Testing second-order perturbation theory for a Coulomb-plus-quadratic potential in three dimensions

(a) A particle in three dimensions has H = −∇² + V with V = r²/3 − 12/r (ħ²/2m = 1). E₀ is its lowest energy with angular momentum ℓ = 2. Let C be the energy through second order in P = r²/3. First order is too high and the second-order term is negative, which suggests E₀ ≥ C. Prove or refute this.
(b) As in (a), with V = r²/2 − 12/r and P = r²/2.
(c) As in (a), with V = r² − 12/r and P = r².

Bounds are rounded outwards (lower ones down, upper ones up), and in the proof C is rounded towards E₀. Gaps and percentages come from the rounded numbers as printed.

(a) Writing ψ = r²Yf(r), with Y a spherical harmonic, makes f a radial function in 7 dimensions, with ∇²f = f″ + 6f′/r and weight r⁶.

Without P the state is φ = e^(−2r), at energy −4. Averaging over the normalized φ², ⟨rⁿ⁺¹⟩/⟨rⁿ⟩ = (n + 7)/4, so ⟨r²⟩ = 7/2, ⟨r³⟩ = 63/8, ⟨r⁴⟩ = 315/16 and ⟨r⁵⟩ = 3465/64. Then the first order is ⟨r²/3⟩ = 7/6. The correction gφ solves −∇²g + 4g′ = 7/6 − r²/3, and matching powers gives g = −r³/36 − r²/12. The second order is
  ⟨g(P − 7/6)⟩ = ⟨−r⁵/108 − r⁴/36 + 7r³/216 + 7r²/72⟩ = −385/768 − 35/64 + 49/192 + 49/144 = −1043/2304
so C = −4 + 7/6 − 1043/2304 = −7571/2304 < −3.286.

For real W(r), integrating ‖f′ + Wf‖² by parts gives H = A†A + U, with A = d/dr + W and U = V + div W − W², where div W = W′ + 6W/r (it is enough to treat f that vanish near r = 0). As A†A ≥ 0, E₀ ≥ inf U, and a number lies under U if the difference can be written with no negative term. With W = br + a, U = (1/3 − b²)r² − 2abr + 7b − a² + (6a − 12)/r, and inf U is largest near a = 2.00 and b = 0.216. For W = r/4 + 2,
  div W = 7/4 + 12/r and W² = r²/16 + r + 4
  U = 13r²/48 − r − 9/4
  U + 165/52 = 13r²/48 − r + 12/13 = (13/48)(r − 24/13)² ≥ 0
so E₀ ≥ −165/52 > −3.174. That exceeds C, so the claim is true here.

Upper bound. The mean energy of any trial state is at least E₀. The state f = e^(−ar) has ⟨rⁿ⁺¹⟩/⟨rⁿ⟩ = (n + 7)/(2a), and kinetic energy a². So ⟨H⟩ = a² + 14/(3a²) − 4a, which has a minimum near a = 2.36, and a = 7/3 gives E₀ ≤ 49/9 + 6/7 − 28/3 = −191/63 < −3.031.

So −3.174 ≤ E₀ ≤ −3.031, a gap of 2.6% of the kinetic energy (5.47). Numerically (uncertified) E₀ ≈ −3.0632. On the same scale the lower bound misses it by 2.0%, and the upper by 0.59%. C ≈ −3.2860 lies below the numerical E₀ by 4.1% of that scale.

(b) Without P the state is φ = e^(−2r), at energy −4. Averaging over the normalized φ², ⟨rⁿ⁺¹⟩/⟨rⁿ⟩ = (n + 7)/4, so ⟨r²⟩ = 7/2, ⟨r³⟩ = 63/8, ⟨r⁴⟩ = 315/16 and ⟨r⁵⟩ = 3465/64. Then the first order is ⟨r²/2⟩ = 7/4. The correction gφ solves −∇²g + 4g′ = 7/4 − r²/2, and matching powers gives g = −r³/24 − r²/8. The second order is
  ⟨g(P − 7/4)⟩ = ⟨−r⁵/48 − r⁴/16 + 7r³/96 + 7r²/32⟩ = −1155/1024 − 315/256 + 147/256 + 49/64 = −1043/1024
so C = −4 + 7/4 − 1043/1024 = −3347/1024 < −3.2685.

With W = a, U = r²/2 − a² + (6a − 12)/r, and inf U is largest near a = 2.35. For W = 5/2,
  div W = 15/r and W² = 25/4
  U = r²/2 − 25/4 + 3/r
  r(U + 19/6) = r³/2 − 37r/12 + 3 = (1/2)r(r − 4/3)² + (4/3)(r − 3/2)² + r/36 ≥ 0
so E₀ ≥ −19/6 > −3.1667. That exceeds C, so the claim is true here.

Upper bound. The state f = e^(−ar) has ⟨rⁿ⁺¹⟩/⟨rⁿ⟩ = (n + 7)/(2a), and kinetic energy a². So ⟨H⟩ = a² + 7/a² − 4a, which has a minimum near a = 2.47, and a = 5/2 gives E₀ ≤ 25/4 + 28/25 − 10 = −263/100 = −2.63.

A more flexible state does better. Take f = (1 + 2r)φ with φ = e^(−3r), so that f′/φ = −6r − 1. Averaging over the normalized φ², ⟨rⁿ⁺¹⟩/⟨rⁿ⟩ = (n + 7)/6, so ⟨1/r⟩ = 1, ⟨r⟩ = 7/6, ⟨r²⟩ = 14/9, ⟨r³⟩ = 7/3 and ⟨r⁴⟩ = 35/9. Then
  norm = ⟨4r² + 4r + 1⟩ = 56/9 + 14/3 + 1 = 107/9
  kinetic = ⟨36r² + 12r + 1⟩ = 56 + 14 + 1 = 71
  potential = ⟨2r⁴ + 2r³ + r²/2 − 48r − 48 − 12/r⟩ = 70/9 + 14/3 + 7/9 − 56 − 48 − 12 = −925/9
and E₀ ≤ (71 − 925/9)/(107/9) = −286/107 < −2.6728.

So −3.1667 ≤ E₀ ≤ −2.6728, a gap of 8.3% of the kinetic energy (5.96). Numerically (uncertified) E₀ ≈ −2.68162. On the same scale the lower bound misses it by 8.1%, and the upper bounds −2.6300 and −2.6728 by 0.87% and 0.15%. C ≈ −3.26855 lies below the numerical E₀ by 9.8% of that scale.

(c) Without P the state is φ = e^(−2r), at energy −4. Averaging over the normalized φ², ⟨rⁿ⁺¹⟩/⟨rⁿ⟩ = (n + 7)/4, so ⟨r²⟩ = 7/2, ⟨r³⟩ = 63/8, ⟨r⁴⟩ = 315/16 and ⟨r⁵⟩ = 3465/64. Then the first order is ⟨r²⟩ = 7/2. The correction gφ solves −∇²g + 4g′ = 7/2 − r², and matching powers gives g = −r³/12 − r²/4. The second order is
  ⟨g(P − 7/2)⟩ = ⟨−r⁵/12 − r⁴/4 + 7r³/24 + 7r²/8⟩ = −1155/256 − 315/64 + 147/64 + 49/16 = −1043/256
so C = −4 + 7/2 − 1043/256 = −1171/256 < −4.574.

With W = a, U = r² − a² + (6a − 12)/r, and inf U is largest near a = 2.55. For W = 5/2,
  div W = 15/r and W² = 25/4
  U = r² − 25/4 + 3/r
  r(U + 19/8) = r³ − 31r/8 + 3 = r(r − 1)² + 2(r − 39/32)² + 15/512 ≥ 0
so E₀ ≥ −19/8 = −2.375. That exceeds C, so the claim is true here.

Upper bound. Take f = φ = r e^(−7r/2), so that f′/φ = 1/r − 7/2. Averaging over the normalized φ², ⟨rⁿ⁺¹⟩/⟨rⁿ⟩ = (n + 9)/7, so ⟨1/r²⟩ = 7/8, ⟨1/r⟩ = 7/8 and ⟨r²⟩ = 90/49. Then
  kinetic = ⟨49/4 − 7/r + 1/r²⟩ = 49/4 − 49/8 + 7/8 = 7
  potential = ⟨r² − 12/r⟩ = 90/49 − 21/2 = −849/98
and E₀ ≤ 7 − 849/98 = −163/98 < −1.663.

So −2.375 ≤ E₀ ≤ −1.663, a gap of 10% of the kinetic energy (7.11). Numerically (uncertified) E₀ ≈ −1.6949. On the same scale the lower bound misses it by 9.6%, and the upper by 0.45%. C ≈ −4.5742 lies below the numerical E₀ by 40% of that scale.